Effective mass along ∇x from the ground state's density, in a hexagonal lattice with space group P6₃/m

In the infinite continuum, H = −∇² + (∇²√ρ)/√ρ has ground state √ρ, where

ρ = 1 + 0.25 C₁ + 0.15 C₂
C₁ = [sin x − sin y − sin(x − y)] sin z
C₂ = [sin(2x − y) − sin(x − 2y) − sin(x + y)] sin z

The coordinates are the phases of the reciprocal basis vectors, in which ∇² = ∂x² + ∂x∂y + ∂y² + 0.5∂z². For small k along ∇x the lowest band is φ|k|². Bound φ = m/m*, which is also a mean-field condensate's superfluid fraction at this density.

Bounds are rounded outwards (lower ones down, upper ones up). Percentages come from the printed numbers.

For periodic u, the state √ρ exp(iκ(x + u)) has energy κ²J, where J = ⟨ρ|∇(x + u)|²⟩ is a mean over the cell. The best u is exact to order κ², so φ = min J. Subdividing the cell proves 0.35 ≤ ρ ≤ 1.65, so φ ≥ 0.35. By Cauchy–Schwarz, any conserved current also gives a lower bound. A uniform one gives φ ≥ 1/⟨1/ρ⟩ ≥ 0.92. At fixed x, ρ averages to 1, so no u(x) improves on φ ≤ 1.

Any u has a residual r = ∇·ρ∇(x + u), and correcting it would lower J by exactly ⟨r (−∇·ρ∇)⁻¹ r⟩. Replacing ρ there by its extremes puts the minimum between J − R/0.35 and J − R/1.65, where R = ⟨r (−∇²)⁻¹ r⟩. These 41 waves are needed, with −∇²f = tf:

wave | t | mean square
f₁ = cos x sin z | 1.5 | 1/4
f₂ = cos(x − y) sin z | 1.5 | 1/4
f₃ = cos y sin z | 1.5 | 1/4
f₄ = cos(2x − y) sin z | 3.5 | 1/4
f₅ = cos(x + y) sin z | 3.5 | 1/4
f₆ = sin x | 1 | 1/2
f₇ = sin(x − y) | 1 | 1/2
f₈ = sin y | 1 | 1/2
f₉ = sin(2x − y) | 3 | 1/2
f₁₀ = sin(x + y) | 3 | 1/2
f₁₁ = sin x cos 2z | 3 | 1/4
f₁₂ = sin(x − y) cos 2z | 3 | 1/4
f₁₃ = sin(x − 2y) | 3 | 1/2
f₁₄ = sin y cos 2z | 3 | 1/4
f₁₅ = sin 2x | 4 | 1/2
f₁₆ = sin(2x − 2y) | 4 | 1/2
f₁₇ = sin 2y | 4 | 1/2
f₁₈ = sin(2x − y) cos 2z | 5 | 1/4
f₁₉ = sin(x + y) cos 2z | 5 | 1/4
f₂₀ = sin(x − 2y) cos 2z | 5 | 1/4
f₂₁ = sin 2x cos 2z | 6 | 1/4
f₂₂ = sin(2x − 2y) cos 2z | 6 | 1/4
f₂₃ = sin 2y cos 2z | 6 | 1/4
f₂₄ = sin(3x − y) | 7 | 1/2
f₂₅ = sin(3x − 2y) | 7 | 1/2
f₂₆ = sin(2x + y) | 7 | 1/2
f₂₇ = sin(x + 2y) | 7 | 1/2
f₂₈ = sin 3x | 9 | 1/2
f₂₉ = sin(3x − y) cos 2z | 9 | 1/4
f₃₀ = sin(3x − 2y) cos 2z | 9 | 1/4
f₃₁ = sin(3x − 3y) | 9 | 1/2
f₃₂ = sin(2x + y) cos 2z | 9 | 1/4
f₃₃ = sin(x + 2y) cos 2z | 9 | 1/4
f₃₄ = sin 3y | 9 | 1/2
f₃₅ = sin 3x cos 2z | 11 | 1/4
f₃₆ = sin(3x − 3y) cos 2z | 11 | 1/4
f₃₇ = sin 3y cos 2z | 11 | 1/4
f₃₈ = sin(4x − 2y) | 12 | 1/2
f₃₉ = sin(2x + 2y) | 12 | 1/2
f₄₀ = sin(4x − 2y) cos 2z | 14 | 1/4
f₄₁ = sin(2x + 2y) cos 2z | 14 | 1/4

∇x·∇C₁ = f₁ − 0.5 f₂ − 0.5 f₃ and ∇x·∇C₂ = 1.5 f₄ − 1.5 f₅. So u = 0 has r = 0.25 f₁ − 0.125 f₂ − 0.125 f₃ + 0.225 f₄ − 0.225 f₅ and R = 0.25²×(1/4)/1.5 + 0.125²×(1/4)/1.5 + 0.125²×(1/4)/1.5 + 0.225²×(1/4)/3.5 + 0.225²×(1/4)/3.5 ≈ 0.02286, giving 0.934 ≤ φ ≤ 0.987. Next vary u in f₁, f₄ and f₅.

−∇·(C₁∇f₁) = (1/8) f₇ + (1/8) f₈ − (3/8) f₉ − (3/8) f₁₀ − (3/8) f₁₂ − (3/8) f₁₄ + (1/2) f₁₅ + (5/8) f₁₈ + (5/8) f₁₉ − (3/4) f₂₁
−∇·(C₂∇f₁) = −(1/8) f₇ + (1/8) f₈ − (1/8) f₁₂ + (1/8) f₁₄ − (1/4) f₁₆ + (1/4) f₁₇ + (1/2) f₂₂ − (1/2) f₂₃ + (5/8) f₂₄ − (5/8) f₂₆ − (7/8) f₂₉ + (7/8) f₃₂
−∇·(C₁∇f₄) = (3/8) f₆ − (3/8) f₇ − (5/8) f₁₁ + (5/8) f₁₂ − (3/4) f₁₅ + (3/4) f₁₆ + f₂₁ − f₂₂ + (9/8) f₂₄ − (9/8) f₂₅ − (11/8) f₂₉ + (11/8) f₃₀
−∇·(C₂∇f₄) = (3/8) f₁₀ + (3/8) f₁₃ − (5/8) f₁₉ − (5/8) f₂₀ − (9/8) f₂₈ − (9/8) f₃₁ + (11/8) f₃₅ + (11/8) f₃₆ + (3/2) f₃₈ − (7/4) f₄₀
−∇·(C₁∇f₅) = (3/8) f₆ − (3/8) f₈ − (5/8) f₁₁ + (5/8) f₁₄ − (3/4) f₁₅ + (3/4) f₁₇ + f₂₁ − f₂₃ + (9/8) f₂₆ − (9/8) f₂₇ − (11/8) f₃₂ + (11/8) f₃₃
−∇·(C₂∇f₅) = −(3/8) f₉ + (3/8) f₁₃ + (5/8) f₁₈ − (5/8) f₂₀ + (9/8) f₂₈ + (9/8) f₃₄ − (11/8) f₃₅ − (11/8) f₃₇ − (3/2) f₃₉ + (7/4) f₄₁

With coefficients c₁, c₄ and c₅, J = 1 − 0.125 c₁ − 0.1125 c₄ + 0.1125 c₅ + 0.375 c₁² + 0.875 c₄² + 0.875 c₅². Near its minimum, u = 0.17 f₁ + 0.06 f₄ − 0.06 f₅ has J ≈ 0.9824 and
r = −0.005 f₁ − 0.125 f₂ − 0.125 f₃ + 0.015 f₄ − 0.015 f₅ + 0.0035 f₇ − 0.014125 f₈ + 0.0125625 f₉ + 0.0125625 f₁₀ + 0.00975 f₁₂ + 0.022125 f₁₄ − 0.02125 f₁₅ − 0.004875 f₁₆ + 0.004875 f₁₇ − 0.0209375 f₁₈ − 0.0209375 f₁₉ + 0.031875 f₂₁ + 0.00225 f₂₂ − 0.00225 f₂₃ − 0.0328125 f₂₄ + 0.016875 f₂₅ + 0.0328125 f₂₆ − 0.016875 f₂₇ + 0.02025 f₂₈ + 0.0429375 f₂₉ − 0.020625 f₃₀ + 0.010125 f₃₁ − 0.0429375 f₃₂ + 0.020625 f₃₃ + 0.010125 f₃₄ − 0.02475 f₃₅ − 0.012375 f₃₆ − 0.012375 f₃₇ − 0.0135 f₃₈ − 0.0135 f₃₉ + 0.01575 f₄₀ + 0.01575 f₄₁.
Then R ≈ 0.00600 (its largest parts being 43% from f₂, 43% from f₃ and 1.7% from f₈), so 0.965 ≤ φ ≤ 0.979. The best u has the symmetry of ∇x·∇ρ, and all such waves up to a cutoff give:

symmetrized waves in u | J ≤ | φ ≥ | φ ≤ | width/(1 − φ) | time
16 with t ≤ 3.5 | 0.9769 | 0.9745 | 0.9764 | 7.9% | 0.9 ms
38 with t ≤ 7 | 0.97628 | 0.97534 | 0.97608 | 3.1% | 1 ms
87 with t ≤ 12.5 | 0.97596 | 0.97582 | 0.97593 | 0.46% | 9 ms
195 with t ≤ 21 | 0.975905 | 0.975889 | 0.975902 | 0.054% | 20 ms
433 with t ≤ 37.5 | 0.97589851 | 0.97589784 | 0.97589837 | 0.0022% | 63 ms

So 1.02469686 ≤ m*/m ≤ 1.02469743. Second order in ρ − 1 gives 1 − 0.02286, which is provably too high, by about 5.2% of 1 − φ. Along ∇z, φ lies in [0.9812, 0.9813], so that direction is lighter.

Changing the modulation gives:

ρ | second order | certified φ
1 + 0.125 C₁ + 0.075 C₂ | 0.9943 | [0.9942, 0.9943]
1 + 0.15 C₂ | 0.9928 | [0.9926, 0.9927]
1 + 0.25 C₁ | 0.9844 | [0.9837, 0.9838]